Delsarte–Yudin and Cohn–Woo three-point bounds for 16 particles on the sphere S⁶ with the exponential repulsion exp(−3r)

N = 16 classical particles lie on the unit sphere in ℝ⁷, and r is the chord between two. The energy E sums exp(−3r) over all 120 pairs, and E₀ is its minimum.

Bounds are rounded outwards (lower ones down, upper ones up). The percentages that pairs and triples leave or close come from the printed bounds.

Write exp(−3r) as f(t), with t = x·y = 1 − r²/2. The zonal polynomials of S⁶ are P₁ = t, P₂ = (7t² − 1)/6, P₃ = (3t³ − t)/2, P₄ = (33t⁴ − 18t² + 1)/16, … By the addition theorem, each structure factor S_k = 1 + (1/8) Σ_pairs P_k(t) is a sum of squares. For h = Σ c_k P_k,
E = 128 c₀ − 8 h(1) + Σ_pairs (f − h) + 8 Σ_(k≥1) c_k S_k,
so E₀ ≥ 128 c₀ − 8 h(1) if h ≤ f and c₁, c₂, … ≥ 0.

Where should h touch f? The uniform moments are ⟨t^j⟩ = 0, 1/7, 0, 1/21, … If S₁ to S_m vanished, a particle's 15 partners would have Σ t^j = 16⟨t^j⟩ − 1 = −1, 9/7, −1, −5/21, … up to j = m. Rule m, the Gauss or Radau quadrature for these sums, puts w partners at each root t of a polynomial. As f's derivatives are nonnegative, its Hermite interpolant there is an h ≤ f. Each has c_k ≥ 0, and proves E₀ ≥ 8 Σ w f. The last column is the rule's own 1 + Σ w P_(m+1)(t), which no real configuration can make negative. All entries are calculated from the unrounded t and w.
m | polynomial | t (w) | f(t) | lower bound | S_(m+1)
1 | 15t + 1 | −1/15 (15) | 0.01250 | 1.500 | −1.4
2 | (t + 1)(49t − 1) | −1 (1.28), 0.020 (13.72) | 0.002479, 0.01501 | 1.6727 | −0.42
3 | 28t² + 21t − 1 | −0.795 (1.99), 0.045 (13.01) | 0.003400, 0.01582 | 1.7007 | 2.1
At m = 4, the rule has a root outside (−1, 1). Rule 3 has S₅ = 1.1, S₆ = 0.55, S₇ = 1.0, S₈ = 1.1, S₉ = 1.2, and nothing negative up to k = 16, so by duality those degrees add nothing.

For an explicit h of degree 3, round the nodes to −0.8, −0.8, 0, 0 (doubled where h is tangent). Calculated unrounded and shown to 6 decimals, f's divided differences are
order 0: 0.003373, 0.003373, 0.01437, 0.01437
order 1: 0.005332, 0.013746, 0.030483
order 2: 0.010517, 0.02092
order 3: 0.013003
h = 0.003373 + 0.005332(t + 0.8) + 0.010517(t + 0.8)² + 0.013003(t + 0.8)²t
= 0.01437 + 0.030483t + 0.031323t² + 0.013003t³
= 0.018844 + 0.034817 P₁ + 0.026848 P₂ + 0.008669 P₃.
Here f − h = (t + 0.8)²t² f⁽⁴⁾(ξ)/24 ≥ 0, h(1) = 0.089178 and E₀ ≥ 1.698.

Could real particles follow rule 3? Call its shells A, B. The polynomials ℓ_a = Σ ℓ_ak P_k that are 1 on shell a and 0 on the others are 0.0535 − 1.1907 P₁, 0.9465 + 1.1907 P₁. Sums of their products would be uniform averages, so a pair in shell c, at t, would carry 16 Σ ℓ_ak ℓ_bk P_k(t)/n_k − ℓ_a(1)δ_bc − ℓ_b(1)δ_ac triangles with the other sides a and b, where n_k = 1, 7 counts harmonics. The table uses the unrounded t and ℓ.
ab on c | Gram determinant | count
AA on A | −1.9 | −0.256
AB on A | −0.209 | 1.249
BB on A | 0.361 | 11.758
AA on B | −0.209 | 0.191
AB on B | 0.361 | 1.802
BB on B | 0.994 | 10.205
The count is negative for AA on A. The count is positive, although a negative determinant forbids the triangle, for AB on A and AA on B. About one particle, each of its B partners would see others at azimuthal cosines −0.799 (×1.802), 0.043 (×10.205), so (from the unrounded values) their structure factors on S⁵ would start 0, 0, 0.13, 2.1, 1.18, 0.4.

For three distinct particles x, y, z let u = x·y, v = x·z, p = y·z − uv and q = (1 − u²)(1 − v²). The zonal polynomials of the azimuths about x become Q₀ = 1, Q₁ = p, Q₂ = (6p² − q)/5, Q₃ = (8p³ − 3pq)/5, Q₄ = (80p⁴ − 48p²q + 3q²)/35, Q₅ = (24p⁵ − 20p³q + 3pq²)/7, … Averaged over triples, M_k[i, j] = 14⟨u^i v^j Q_k⟩ + ⟨u^(i+j) (1 − u²)^k⟩ is positive semidefinite, by the same addition theorem, and the Gram determinant requires q ≥ p². A semidefinite program adds this up to total degree D, and interval arithmetic verifies its bound.
D | moments | nearest shells t (w) with w > 0.06, uncertified | lower bound | seconds
6 | 22 | −1 (0.6), −0.65 (1.5), 0.03 (11.8), 0.2 (1.1) | 1.7079 | 0.2
8 | 40 | −1 (0.1), −0.85 (1.5), −0.13 (3.8), 0.08 (9.4), 0.38 (0.2) | 1.71869 | 0.4
10 | 66 | −1 (0.5), −0.8 (0.9), −0.44 (0.5), −0.03 (9), 0.16 (4.1) | 1.72033 | 1.2
12 | 101 | …, −0.95 (0.3), −0.73 (0.7), −0.18 (2), 0.02 (9.6), 0.23 (1.9) | 1.72152 | 5.7
14 | 146 | …, −0.75 (0.6), −0.32 (0.6), −0.04 (7.2), 0.1 (4.7), 0.27 (1) | 1.721850 | 11
16 | 203 | …, −0.51 (0.2), −0.13 (3.1), 0.03 (8.3), 0.21 (1.8), 0.32 (0.2) | 1.721900 | 36

The best of 1000 numerical descents has, numerically, the same distances around every particle. Its pairs lie at t = −1 (×8), −1/7 (×56), 1/7 (×56), where f = 0.002479, 0.01072, 0.01968. Its verified energy gives 1.721900 ≤ E₀ ≤ 1.722527. Random positions average 2.829, so the correlation energy (the amount that the upper bound saves) is 1.106. Pairs alone leave 2.0% of the correlation energy. Triples close 33.0% of that at D = 6, 82.4% at D = 8, 89.9% at D = 10, 95.4% at D = 12, 96.9% at D = 14 and 97.1% at D = 16, leaving 0.057%.

At D = 8 the gain over pairs (uncertified) falls to 71% without M₀, 34% without M₁ and 68% without M₂. It stays above 95% without any one of q ≥ p², M₃ and M₄. At D = 16, S₁ to S₅ are 0, 0.0056, 0.023, 2.4, 0.42 in the relaxed optimum (where 0 means under 10⁻⁴) and 0, 0, 0, 2.6, 0 in the trial. On the trial, the certificate's slack comes from penalized triangles (41%), M₃ (31%), M₀ (28%) and smaller terms (under 1%). No pair's slack can exceed the gap, so interval bounds on it show that a ground state has every r in [0.32, 0.39] or [0.85, 2].